A correlation in the Ising antiferromagnet in a field on a two-dimensional net with coordination 3 and 4

The infinite net has sites A, B, C and D in each cell (x,y). The bonds are A–B, A–B(−1,0), A–C, A–C(0,−1), B–D, B–D(0,−1), C–D and their translates, where a bare letter means cell 0. Each site has a spin + or −, and δᵢⱼ is 1 for equal spins and 0 otherwise, while uᵢ is 1 for + and 0 for −. The Boltzmann weight has a factor (1/2)^δᵢⱼ for each bond and 4^uᵢ for each site. Up to a shift of the energy's zero, that is H = −ΣJσᵢσⱼ − hΣσᵢ with βJ = −0.347 and βh = 0.693. Bound ⟨δᵢⱼ⟩ on sites A and B, averaged over the lattice's symmetries, in any periodic Gibbs state.

Bounds are rounded outwards (lower ones down, upper ones up), and the gaps between them come from the printed numbers.

Averaging over lattice symmetries keeps a state Gibbs. In a Gibbs state any finite set of free sites has Boltzmann probabilities given its boundary (the Dobrushin–Lanford–Ruelle equations), but the boundary's distribution is unknown. So any quantity's average lies between its least and greatest conditional mean, and terms that average to zero by symmetry may be added to it first. The tables give these conditional means, with one boundary state for each distinct row of means, and in each ⟨X⟩ is the wanted average.

Let site 0 = A be free, with the boundary 1 = B, 2 = B(−1,0), 3 = C, 4 = C(0,−1). Take X = δ₀₁, Y = u₀, V = (u₁ + u₂)/2 and W = u₁. By symmetry ⟨Y⟩ = ⟨V⟩ and ⟨Y⟩ = ⟨W⟩.
boundary | odds +:− | X | Y | V | W | X + (1/13)(Y − V) + (1/34)(Y − W) | X − (1/3)(Y − V) + (1/2)(Y − W)
++++ | 1:4 | 1/5 | 1/5 | 1 | 1 | 127/1105 | 0.067
+++− | 1:1 | 1/2 | 1/2 | 1 | 1 | 0.447 | 0.417
++−− | 4:1 | 4/5 | 4/5 | 1 | 1 | 0.779 | 23/30
+−++ | 1:1 | 1/2 | 1/2 | 1/2 | 1 | 0.485 | 0.250
+−+− | 4:1 | 4/5 | 4/5 | 1/2 | 1 | 0.817 | 0.600
+−−− | 16:1 | 16/17 | 16/17 | 1/2 | 1 | 0.973 | 0.765
−+++ | 1:1 | 1/2 | 1/2 | 1/2 | 0 | 0.515 | 0.750
−++− | 4:1 | 1/5 | 4/5 | 1/2 | 0 | 0.247 | 0.500
−+−− | 16:1 | 1/17 | 16/17 | 1/2 | 0 | 0.120 | 0.382
−−++ | 4:1 | 1/5 | 4/5 | 0 | 0 | 0.285 | 0.333
−−+− | 16:1 | 1/17 | 16/17 | 0 | 0 | 0.159 | 0.216
−−−− | 64:1 | 1/65 | 64/65 | 0 | 0 | 0.120 | 0.179
X + (1/13)(Y − V) + (1/34)(Y − W) is least at ++++, so ⟨X⟩ ≥ 127/1105. X − (1/3)(Y − V) + (1/2)(Y − W) is greatest at ++−−, so ⟨X⟩ ≤ 23/30.

Let sites 0 = A and 1 = B be free, with the boundary 2 = B(−1,0), 3 = C, 4 = C(0,−1), 5 = A(1,0), 6 = D, 7 = D(0,−1). Take X = δ₀₁, Y = (u₀ + u₁)/2 and V = (u₂ + u₅)/2. By symmetry ⟨Y⟩ = ⟨V⟩.
boundary | odds ++:+−:−+:−− | X | Y | V | X − (1/5)(Y − V)
++++++ | 1:4:4:4 | 5/13 | 5/13 | 1 | 0.508
+++++− | 1:1:4:1 | 2/7 | 1/2 | 1 | 0.386
++++−− | 4:1:16:1 | 5/22 | 25/44 | 1 | 0.314
+++−++ | 1:1:4:1 | 2/7 | 1/2 | 1/2 | 0.286
+++−+− | 4:1:16:1 | 5/22 | 25/44 | 1/2 | 0.214
+++−−− | 16:1:64:1 | 17/82 | 97/164 | 1/2 | 0.189
++−++− | 4:4:4:1 | 5/13 | 8/13 | 1 | 0.462
++−+−− | 16:4:16:1 | 17/37 | 26/37 | 1 | 0.519
++−−++ | 4:4:4:1 | 5/13 | 8/13 | 1/2 | 0.362
++−−+− | 16:4:16:1 | 17/37 | 26/37 | 1/2 | 0.419
++−−−− | 64:4:64:1 | 65/133 | 14/19 | 1/2 | 0.441
+−−+−− | 64:16:16:1 | 65/97 | 80/97 | 1 | 342/485
+−−−+− | 64:16:16:1 | 65/97 | 80/97 | 1/2 | 0.605
+−−−−− | 256:16:64:1 | 257/337 | 296/337 | 1/2 | 0.687
−++−++ | 4:4:4:1 | 5/13 | 8/13 | 0 | 0.262
−++−+− | 16:4:16:1 | 17/37 | 26/37 | 0 | 0.319
−++−−− | 64:4:64:1 | 65/133 | 14/19 | 0 | 0.341
−+−−+− | 64:16:16:1 | 65/97 | 80/97 | 0 | 0.505
−+−−−− | 256:16:64:1 | 257/337 | 296/337 | 0 | 0.587
−−−−−− | 1024:64:64:1 | 0.889 | 0.944 | 0 | 0.700
X is least at +++−−−, so ⟨X⟩ ≥ 17/82. X − (1/5)(Y − V) is greatest at +−−+−−, so ⟨X⟩ ≤ 342/485.

Let sites 0 = C(0,−1), 1 = D(0,−1) and 2 = A be free, with the boundary 3 = A(0,−1), 4 = B(0,−1), 5 = B, 6 = B(−1,0), 7 = C. Take X = δ₂₅, Y = u₂, V = u₆ and W = u₅. By symmetry ⟨Y⟩ = ⟨V⟩ and ⟨Y⟩ = ⟨W⟩.
boundary | X | Y | V | W | X − (1/3)(Y − V) + (4/9)(Y − W) | X − (2/9)(Y − V) + (1/5)(Y − W)
+++++ | 2/7 | 2/7 | 1 | 1 | 0.206 | 0.302
++++− | 8/13 | 8/13 | 1 | 1 | 0.573 | 0.624
+++−+ | 8/13 | 8/13 | 0 | 1 | 0.239 | 0.402
+++−− | 32/37 | 32/37 | 0 | 1 | 0.517 | 0.646
++−++ | 11/31 | 20/31 | 1 | 0 | 0.760 | 0.563
++−+− | 11/91 | 80/91 | 1 | 0 | 0.552 | 0.324
++−−+ | 11/91 | 80/91 | 0 | 0 | 0.219 | 0.101
++−−− | 11/331 | 320/331 | 0 | 0 | 0.141 | 0.012
+−+++ | 5/16 | 5/16 | 1 | 1 | 0.236 | 0.328
+−++− | 20/31 | 20/31 | 1 | 1 | 0.606 | 0.653
+−+−+ | 20/31 | 20/31 | 0 | 1 | 0.272 | 0.431
+−+−− | 80/91 | 80/91 | 0 | 1 | 0.532 | 2701/4095
+−−++ | 35/103 | 68/103 | 1 | 0 | 0.746 | 0.547
+−−+− | 35/307 | 272/307 | 1 | 0 | 0.546 | 0.317
+−−−+ | 35/307 | 272/307 | 0 | 0 | 0.212 | 0.094
+−−−− | 35/1123 | 0.969 | 0 | 0 | 0.1388 | 0.010
−++++ | 5/22 | 5/22 | 1 | 1 | 0.141 | 0.244
−+++− | 20/37 | 20/37 | 1 | 1 | 0.489 | 0.551
−++−+ | 20/37 | 20/37 | 0 | 1 | 0.156 | 0.329
−++−− | 80/97 | 80/97 | 0 | 1 | 0.472 | 0.606
−+−++ | 35/79 | 44/79 | 1 | 0 | 0.838 | 0.653
−+−+− | 35/211 | 176/211 | 1 | 0 | 0.592 | 0.370
−+−−+ | 35/211 | 176/211 | 0 | 0 | 0.259 | 0.147
−+−−− | 35/739 | 704/739 | 0 | 0 | 0.153 | 0.026
−−+++ | 11/46 | 11/46 | 1 | 1 | 0.155 | 0.256
−−++− | 44/79 | 44/79 | 1 | 1 | 0.508 | 0.567
−−+−+ | 44/79 | 44/79 | 0 | 1 | 0.174 | 0.345
−−+−− | 176/211 | 176/211 | 0 | 1 | 0.482 | 0.616
−−−++ | 107/247 | 140/247 | 1 | 0 | 0.830 | 0.643
−−−+− | 107/667 | 560/667 | 1 | 0 | 0.587 | 0.364
−−−−+ | 107/667 | 560/667 | 0 | 0 | 0.254 | 0.142
−−−−− | 0.0456 | 0.9544 | 0 | 0 | 0.152 | 0.024
X − (1/3)(Y − V) + (4/9)(Y − W) is least at +−−−−, so ⟨X⟩ ≥ 0.1388. X − (2/9)(Y − V) + (1/5)(Y − W) is greatest at +−+−−, so ⟨X⟩ ≤ 2701/4095.

Using every such identity gives a linear program for the boundary states' probabilities. Each row below adds one set of free sites, which replaces any that it contains. Gaps are relative to |⟨δᵢⱼ⟩ − 1/2|, the distance from random states, which is 0.143 at the Monte Carlo estimate ⟨δᵢⱼ⟩ ≈ 0.357.
region added | unknowns | ⟨δᵢⱼ⟩ ≥ | ⟨δᵢⱼ⟩ ≤ | gap | time
each single site | 18 | 0.138 | 0.626 | 341% | 0.02 s
C, D | 19 | 0.203 | 0.535 | 232% | 0.02 s
C(0,−1), A | 39 | 0.210 | 0.528 | 222% | 0.03 s
A, B | 63 | 0.263 | 0.479 | 151% | 0.04 s
C(0,−1), D(0,−1), A | 56 | 0.285 | 0.424 | 97% | 0.03 s
C(0,−1), A, B | 96 | 0.287 | 0.421 | 94% | 0.06 s
C(0,−1), A, B, C | 72 | 0.287 | 0.418 | 92% | 0.05 s
C(0,−1), D(0,−1), A, B, C | 64 | 0.293 | 0.412 | 83% | 0.04 s
C(0,−1), D(0,−1), A, B, C, D | 24 | 0.293 | 0.412 | 83% | 0.02 s
C(0,−1), D(0,−1), A, B, C, D, A(0,1) | 128 | 0.319 | 0.400 | 57% | 0.2 s

In row 10, the range is [0.272, 0.565] from one region and its own symmetries alone, [0.296, 0.413] with identities between single sites and [0.317, 0.400] with those between pairs. Using translations as the only lattice symmetry gives [0.314, 0.401]. The largest shifts, in total variation, that each neighbour alone can cause in a site's distribution sum to as much as 4×3/10 = 1.20, so Dobrushin's criterion does not apply. With the weight (1/2)^(δᵢⱼ) changed to w^(δᵢⱼ), row 10 gives [0.009, 0.234] at w = 1/5, [0.097, 0.309] at w = 1/3, [0.468, 0.489] at w = 2/3 and [0.559, 0.564] at w = 4/5.